Lehmann's bounds on three ¹A₁ levels of LiHe₂H⁶⁺ (triangle with a long tail, R = 1.25 bohr)

Two electrons move in the continuum around fixed nuclei: He(1), He(2) and H form an equilateral triangle of side R, and Li is a distance 2R beyond H, on the line from the triangle's centre, where R = 1.25. In atomic units Ĥ = h₁ + h₂ + 1/r₁₂, with h = −∇²/2 − 2/r_He(1) − 2/r_He(2) − 1/r_H − 3/r_Li. Energies omit the nuclear repulsion, 2·2/1.25 + 4/1.25 + 3/2.5 + 2·6/3.6366 ≈ 10.900. The point group is C2v, with He(1) at (0, 0.63, −1.48), He(2) at (0, −0.63, −1.48), H at (0, 0, −0.40) and Li at (0, 0, 2.10). In the sector ¹A₁ (totally symmetric), the levels are E₀ ≤ E₁ ≤ …, with each multiplet counted once. Enclose the lowest few together.

Energy bounds are rounded outwards (lower ones and ρ down, upper ones up), and certified gaps are rounded up. Heights above E₀ and their percentages come from the printed bounds.

The states of h below −1.97 are counted by the eigenvalues above 1 of its Birman–Schwinger kernel. Expanding that in 1540 Sturmians, with a bound on the rest, shows that eigenvalue number 17 is at most 0.957, so there are only 16: 8×a₁ + 4×b₂ + 3×b₁ + a₂. Gaussian orbitals |i⟩ approximate those, and 3×b₁ + 5×a₁ + a₂ + 2×b₂ more allow for correlation. Bounds on their residuals prove h ≥ Σ eᵢ|i⟩⟨i| − 1.97(1 − P), where P projects on all 27. These are the main ones used below, with their radius about the centre of charge, their mean inverse distance from each kind of centre (which shows where they sit) and their e:

orbital | √⟨r²⟩ | ⟨1/r_He(1)⟩ | ⟨1/r_H⟩ | ⟨1/r_Li⟩ | e
1a₁ | 2.15 | 0.28 | 0.41 | 2.99 | −6.010
2a₁ | 1.57 | 1.47 | 1.00 | 0.29 | −5.735
1b₂ | 1.76 | 1.50 | 0.77 | 0.28 | −4.349
3a₁ | 1.35 | 0.78 | 1.32 | 0.44 | −3.835
4a₁ | 2.0 | 0.55 | 0.72 | 0.61 | −2.855

Without repulsion a configuration has its bare energy, the sum of its e. A state with an electron outside P is only known to lie above −6.010 − 1.97 = −7.980, a ceiling on every bound from these orbitals. Bazley's projection restores part of the repulsion: by Cauchy–Schwarz, 1/r₁₂ is at least the operator that is (Q r₁₂ Q)⁻¹ on a set Q of configurations and 0 elsewhere, so that replacement lowers every level.

Alone in Q, a configuration is lifted by 1/⟨r₁₂⟩, which is less than its true ⟨1/r₁₂⟩, while the others stay at their bare energies. The lowest few are:

sector | configuration | bare | ⟨r₁₂⟩ | bare + 1/⟨r₁₂⟩ | ⟨1/r₁₂⟩
¹A₁ | (1a₁)² | −6.010 − 6.010 = −12.020 | 0.7361 | −10.66 | 1.87
¹A₁ | 1a₁ 2a₁ | −6.010 − 5.735 = −11.745 | 3.497 | −11.46 | 0.298
¹A₁ | (2a₁)² | −5.735 − 5.735 = −11.470 | 1.113 | −10.57 | 1.18
¹A₁ | 1a₁ 3a₁ | −6.010 − 3.835 = −9.845 | 2.711 | −9.48 | 0.440
¹A₁ | 2a₁ 3a₁ | −5.735 − 3.835 = −9.570 | 1.503 | −8.90 | 0.896
¹A₁ | 1a₁ 4a₁ | −6.010 − 2.855 = −8.865 | 2.612 | −8.48 | 0.608
¹A₁ | (1b₂)² | −4.349 − 4.349 = −8.698 | 1.368 | −7.97 | 1.05

That projection supplies a ρ ≤ Eₙ. Take the lowest n Ritz functions ψ of K correlated Gaussians, with upper bounds λ and residuals r = (Ĥ − λ)ψ. If their matrix of (Ĥ − x)(Ĥ − ρ) has k negative eigenvalues, then at least k levels lie between x and ρ, so Eₙ₋ₖ > x. That is Lehmann's bound. Even with half its kinetic energy, h is certified to stay above −13.9. So with T the electrons' kinetic energy and any s > 0, Ĥ + c ≥ (T + s)/2 for c = 27.8 + s/2. Dividing the product by Ĥ + c gives a weighted bound, in which (ρ + c)μ takes the place of ‖r‖² when x is near λ, for a certified μ ≥ 2⟨r|(T + s)⁻¹|r⟩. For comparison, "one by one" estimates the gap from applying that to single functions from the top down, each taking as its ρ the better of the result for the level above and Bazley's bound on it.

¹A₁ has 13·14/2 (a₁⊗a₁) + 6·7/2 (b₂⊗b₂) + 6·7/2 (b₁⊗b₁) + 2·3/2 (a₂⊗a₂) = 136 configurations. With Q made from the lowest orbitals:

orbitals | size of Q | E₀ ≥ | E₁ ≥ | E₂ ≥ | E₃ ≥
1 | 1 | −11.745 | −11.470 | −10.662 | −9.845
2 | 3 | −11.460 | −10.655 | −10.569 | −9.845
3 | 4 | −11.460 | −10.655 | −10.539 | −9.845
4 | 7 | −11.456 | −10.651 | −10.527 | −9.465
6 | 12 | −11.455 | −10.639 | −10.515 | −9.449
9 | 21 | −11.455 | −10.634 | −10.501 | −9.443
16 | 53 | −11.454 | −10.605 | −10.492 | −9.440
21 | 83 | −11.454 | −10.585 | −10.471 | −9.438
27 | 136 | −11.453 | −10.485 | −10.451 | −9.433

Its E₂ ≥ −10.451 is below every λ₁ found, so n = 2 would fail. Take n = 3, ρ = −9.433, s = 10 and c = 32.8. In brackets is each Ritz value's gap to its weighted lower bound, with both rounded outwards:

K | λ₀ | λ₁ | λ₂ | seconds
12 | −11.369 (2.071) | −10.291 (2.494) | −10.254 (2.505) | 0.3
24 | −11.424 (0.445) | −10.362 (0.815) | −10.291 (0.667) | 0.7
48 | −11.441 (0.083) | −10.379 (0.143) | −10.303 (0.120) | 2.2
96 | −11.4449 (0.0086) | −10.382 (0.021) | −10.305 (0.021) | 8.0
192 | −11.44523 (0.00090) | −10.3825 (0.0026) | −10.3060 (0.0017) | 30
384 | −11.445267 (0.000084) | −10.38256 (0.00033) | −10.30607 (0.00027) | 130

At K = 384, the certified gaps compare with the estimates from the matrix's diagonal alone:

level | ‖r‖²/(ρ − λ) | unweighted gap | μ(ρ + c)/(ρ − λ) | weighted gap | one by one
E₀ | 0.364/2.012267 ≈ 0.18 | 0.19 | 7.17×10⁻⁶·23.367/2.012267 ≈ 8.3×10⁻⁵ | 0.000084 | 0.00015
E₁ | 0.161/0.94956 ≈ 0.17 | 0.50 | 1.33×10⁻⁵·23.367/0.94956 ≈ 0.00033 | 0.00033 | 0.0039
E₂ | 0.499/0.87307 ≈ 0.57 | 0.25 | 9.99×10⁻⁶·23.367/0.87307 ≈ 0.00027 | 0.00027 | 0.00027

level | leading configurations (uncertified) | best enclosure | height above E₀
E₀ | 1a₁ 2a₁ over 99% | [−11.445351, −11.445267] | —
E₁ | (2a₁)² 97% | [−10.38289, −10.38256] | [1.062377, 1.062791] (±0.019%)
E₂ | (1a₁)² 95% | [−10.30634, −10.30607] | [1.138927, 1.139281] (±0.016%)